Building the Kantorovich potential of five electrons on 12 sites of a square lattice

A finite lattice model has five electrons, at most one per site. The sites are A (1,0), B (2,0), C (3,0), D (4,0), E (0,1), F (1,1), G (2,1), H (3,1), J (1,2), K (2,2), L (3,2), M (2,3):

    A B C D
  E F G H
    J K L
      M

The screened pair energy 200 exp(−r/3)/r is rounded to w = 143, 88, 51, 42, 28, 25, 22, 17, 12 at squared distances r² = 1, 2, 4, 5, 8, 9, 10, 13, 17. The mean occupations are ρ = A 0.35, B 0.55, C 0.3, D 0.1, E 0.15, F 0.55, G 0.9, H 0.55, J 0.4, K 0.6, L 0.4, M 0.15. A plan is a mixture of configurations (lists of occupied sites) with these means, and V is the least mean repulsion of any plan. No quantum state with these occupations has less.

The pair energies are
    B   C   D  E   F   G   H   J   K   L   M
A 143  51  25 88 143  88  42  51  42  28  22
B     143  51 42  88 143  88  42  51  42  25
C         143 22  42  88 143  28  42  51  22
D             12  22  42  88  17  28  42  17
E                143  51  25  88  42  22  28
F                    143  51 143  88  42  42
G                        143  88 143  88  51
H                             42  88 143  42
J                                143  51  88
K                                    143 143
L                                         88

Given any potential u on the sites, call a configuration's repulsion minus its sum of u its net energy. If c is the lowest of the 792 net energies, averaging gives V ≥ c + Σ u_i ρ_i. Start from the Fermi–Amaldi potential, 4/5 of Σ_{j≠i} w_ij ρ_j, rounded: u = A 281, B 318, C 284, D 178, E 219, F 340, G 375, H 327, J 292, K 341, L 285, M 226. The lowest is ACGJL, with c = 612 − 281 − 284 − 375 − 292 − 285 = −905, so V ≥ −905 + 1582.75 = 677.75.

If every lowest configuration has at most k electrons in a set S, but ρ(S) > k, raising u on S by δ gains δ(ρ(S) − k), until a fuller configuration ties. Each step scans many sets for an S with a large gain. It lists the configurations that are lowest, then one that ties with them soonest and its present net energy.
1. S = FGHJK has ρ = 3 but gets 2 from ACGJL. BDFHK has 3 there, at 643 − 318 − 178 − 340 − 327 − 341 = −861, so δ = 44. Now u = (281, 318, 284, 178, 219, 384, 419, 371, 336, 385, 285, 226), c = −993, V ≥ 721.75.
2. S = GHKL has ρ = 2.45 but gets 2 from ACGJL, BDFHK. AGHJL has 3 there, at 764 − 281 − 419 − 371 − 336 − 285 = −928, so δ = 65. Now u = (281, 318, 284, 178, 219, 384, 484, 436, 336, 450, 350, 226), c = −1123, V ≥ 751.
3. S = ABFG has ρ = 2.35 but gets 2 from ACGJL, AGHJL, BDFHK. AFGHK has 3 there, at 971 − 281 − 384 − 484 − 436 − 450 = −1064, so δ = 59. Now u = (340, 377, 284, 178, 219, 443, 543, 436, 336, 450, 350, 226), c = −1241, V ≥ 771.65.
4. S = BEFGJM has ρ = 2.7 but gets 2 from ACGJL, AFGHK, AGHJL, BDFHK. BFHKM has 3 there, at 706 − 377 − 443 − 436 − 450 − 226 = −1226, so δ = 15. Now u = (340, 392, 284, 178, 234, 458, 558, 436, 351, 450, 350, 241), c = −1271, V ≥ 782.15.
5. S = CDEFGJKM has ρ = 3.15 but gets at most 3 from ACGJL, AFGHK, AGHJL, BDFHK, BFHKM. DFGHK has 4 there, at 836 − 178 − 458 − 558 − 436 − 450 = −1244, so δ = 27. Now u = (340, 392, 311, 205, 261, 485, 585, 436, 378, 477, 350, 268), c = −1352, V ≥ 786.2.
6. S = BEGJKLM has ρ = 3.15 but gets at most 3 from ACGJL, AFGHK, BDFHK, BFHKM, DFGHK. BEGHK has 4 there, at 816 − 392 − 261 − 585 − 436 − 477 = −1335, so δ = 17. Now u = (340, 409, 311, 205, 278, 485, 602, 436, 395, 494, 367, 285), c = −1403, V ≥ 788.75.
7. S = DEFGJKLM has ρ = 3.25 but gets 3 from ACGJL, BEGHK, BFHKM. BDFGK has 4 there, at 799 − 409 − 205 − 485 − 602 − 494 = −1396, so δ = 7. Now u = (340, 409, 311, 212, 285, 492, 609, 436, 402, 501, 374, 292), c = −1424, V ≥ 790.5.
8. S = AFGHKL has ρ = 3.35 but gets 3 from ACGJL, BDFGK, BEGHK, BFGLM, BFHKM, CFGJL. BFGHK has 4 there, at 1026 − 409 − 492 − 609 − 436 − 501 = −1421, so δ = 3. Now u = (343, 409, 311, 212, 285, 495, 612, 439, 402, 504, 377, 292), c = −1433, V ≥ 791.55.
9. S = DHL has ρ = 1.05 but gets 1 from ACGJL, BDFGK, BEGHK, BFGHK, BFGLM, BFHKM, CFGJL. ADGJL has 2 there, at 520 − 343 − 212 − 612 − 402 − 377 = −1426, so δ = 7. Now u = (343, 409, 311, 219, 285, 495, 612, 446, 402, 504, 384, 292), c = −1440, V ≥ 791.9.
10. S = AEFGJKM has ρ = 3.1 but gets 3 from ACGJL, ADGJL, BDFGK, BEGHK, BFGHK, BFGLM, BFHKM, CFGJL, DFGHK. AEGHK has 4 there, at 752 − 343 − 285 − 612 − 446 − 504 = −1438, so δ = 2. Now u = (345, 409, 311, 219, 287, 497, 614, 446, 404, 506, 384, 294), c = −1446, V ≥ 792.1.

No set is short now, yet the lowest configurations still can't be mixed into ρ. Maximizing over all potentials at once, a linear program, gives u = (345, 409, 311, 219, 287, 497, 615, 446, 405, 508, 385, 295), c = −1449 and V ≥ 792.15. Its lowest configurations do yield a plan, which attains that bound:
probability | configuration | repulsion | sum of u
0.25 | BFGHK | 88 + 143 + 88 + 51 + 143 + 51 + 88 + 143 + 143 + 88 = 1026 | 2475
0.2 | ACGJL | 51 + 88 + 51 + 28 + 88 + 28 + 51 + 88 + 88 + 51 = 612 | 2061
0.1 | BEGHK | 42 + 143 + 88 + 51 + 51 + 25 + 42 + 143 + 143 + 88 = 816 | 2265
0.1 | BFHKM | 88 + 88 + 51 + 25 + 51 + 88 + 42 + 88 + 42 + 143 = 706 | 2155
0.1 | CFGJL | 42 + 88 + 28 + 51 + 143 + 143 + 42 + 88 + 88 + 51 = 764 | 2213
0.05 | ADGJL | 25 + 88 + 51 + 28 + 42 + 17 + 42 + 88 + 88 + 51 = 520 | 1969
0.05 | AEGHK | 88 + 88 + 42 + 42 + 51 + 25 + 42 + 143 + 143 + 88 = 752 | 2201
0.05 | AGHJK | 88 + 42 + 51 + 42 + 143 + 88 + 143 + 42 + 88 + 143 = 870 | 2319
0.05 | BDFGK | 51 + 88 + 143 + 51 + 22 + 42 + 28 + 143 + 88 + 143 = 799 | 2248
0.05 | BFGLM | 88 + 143 + 42 + 25 + 143 + 42 + 42 + 88 + 51 + 88 = 752 | 2201
Hence V = 0.25·1026 + 0.2·612 + 0.1·816 + 0.1·706 + 0.1·764 + 0.05·520 + 0.05·752 + 0.05·870 + 0.05·799 + 0.05·752 = 792.15, which is 196.62 below the mean field, Σ_{i<j} w_ij ρ_i ρ_j ≈ 988.77. Relative to that 196.62, the gap was 58% initially, 21% after step 2, 3.0% after step 5, 0.31% after step 8 and 0.025% after step 10.